9 repelling beads joined by 13 springs

Classical beads a to i move in a plane. Each of the springs ab, ag, ah, bc, bd, cd, ci, de, ef, ei, fg, fi, gh has the energy r²/2, and each of the 36 pairs of beads adds 1/r, r being their distance. Springs can cross. Enclose the lowest energy E₀.

Bounds are rounded outwards (lower ones down, upper ones up), the best c down, and energies in other dimensions up. Unless stated otherwise, gaps come from the printed bounds, and shares of the gap are rounded so that they add up.

For any w > 0, 1/r ≥ m(w) − wr²/2 with m = (3/2)w^(1/3), and equality at w = 1/r³. Giving each pair a weight w leaves Σ m(w) plus a quadratic form in the positions, with the matrix Ω = L − L(w), where L is the springs' graph Laplacian and L(w) that of the weights. So Ω ⪰ 0 proves E₀ ≥ Σ m(w).

Equal weights. The degrees are 3, 3, 3, 3, 3, 3, 3, 2, 3, and det(λ − L) = λ(λ − 3)²(λ − 5)²(λ² − 5λ + 3)(λ² − 5λ + 5). Its lowest nonzero root, 0.6972, must cover the eigenvalue 9w of L(w), so w = 0.07746 (rounded down) and E₀ ≥ 23.01.

Paths. There are 13, 14, 9 pairs at graph distances D = 1, 2, 3. Try w = c/D³. By Cauchy–Schwarz a pair's r² is at most D times the sum of r² along a shortest path, so it loads each spring there by c/D², shared equally among such paths. The loads, divided by c, are
ab fg: 1 + 4/4 + (13/3)/9 = 2.4815
ci de: 1 + 3/4 + (4/3)/9 = 1.8981
ag bc bd ef fi: 1 + 2/4 + (7/3)/9 = 1.7593
ah gh: 1 + 1/4 + 2/9 = 1.4722
cd ei: 1 + 1/4 = 1.25
Loads up to 1 keep Ω ⪰ 0, so c ≈ 0.4030. The unrounded c gives m ≈ 1.1080, 0.5540, 0.3693 and E₀ ≥ 25.48. Testing Ω directly allows c = 0.5347, for 28.00.

Free weights. E is convex in the Gram matrix of the beads, so its minimum in 8 dimensions is easy to find, and its unrounded distances give the best w, here rounded down.
pairs | D | r | w | m | r in 2D
ab fg | 1 | 1.492 | 0.3 | 1.0041 | 1.49–1.52
ag | 1 | 1.180 | 0.608 | 1.2707 | 1.19
ah gh | 1 | 1.129 | 0.695 | 1.3287 | 1.13
bc bd ef fi | 1 | 1.226 | 0.542 | 1.2230 | 0.94–1.66
cd ei | 1 | 1.037 | 0.897 | 1.4466 | 0.86–0.91
ci de | 1 | 1.326 | 0.428 | 1.1304 | 1.36–1.42
ac ad eg gi | 2 | 2.461 | 0.0671 | 0.6095 | 2.05–2.92
af bg | 2 | 2.209 | 0.0927 | 0.6789 | 2.21–2.26
be bi cf df | 2 | 2.118 | 0.105 | 0.7077 | 1.55–2.45
bh fh | 2 | 2.610 | 0.0562 | 0.5746 | 2.60–2.64
ce di | 2 | 1.683 | 0.209 | 0.8902 | 1.17–2.01
ae ai cg dg | 3 | 2.760 | 0.0475 | 0.5432 | 2.19–3.12
bf | 3 | 2.249 | 0.0878 | 0.6667 | 2.30
ch dh eh hi | 3 | 3.470 | 0.0239 | 0.4321 | 2.99–3.91
Ω has the diagonal 1.075, 1.169, 0.681, 0.681, 0.681, 1.169, 1.075, 0.402, 0.681, and exact elimination finds only the positive pivots 1.08, 0.714, 0.436, 0.158, 0.01, 0.141, 0.04, 0.0007. So E₀ ≥ 30.10. Weights of 14 digits (<0.01 s) give 30.11, and with the best of 150 descents in 2D,
30.11 ≤ E₀ ≤ 30.82.

Relative to the upper bound, the gap is 25% with equal weights, 17% with paths, 9.1% with the best c and 2.3% with free weights. The relaxed optimum spans 3 dimensions (numerically), with Σx² = 13.4, 4.98, 1.07 along its principal axes. The trial has Σx² = 14.8, 5.57. Of the gap, from unrounded values, 6.0% is the quadratic form Ω, and the tangents lose 94.0%, led by the rows of bc (34.0%), ce (20.0%) and be (13.4%). The best energies found in 1D (36.75) and in 3D (30.12) obey the same bound.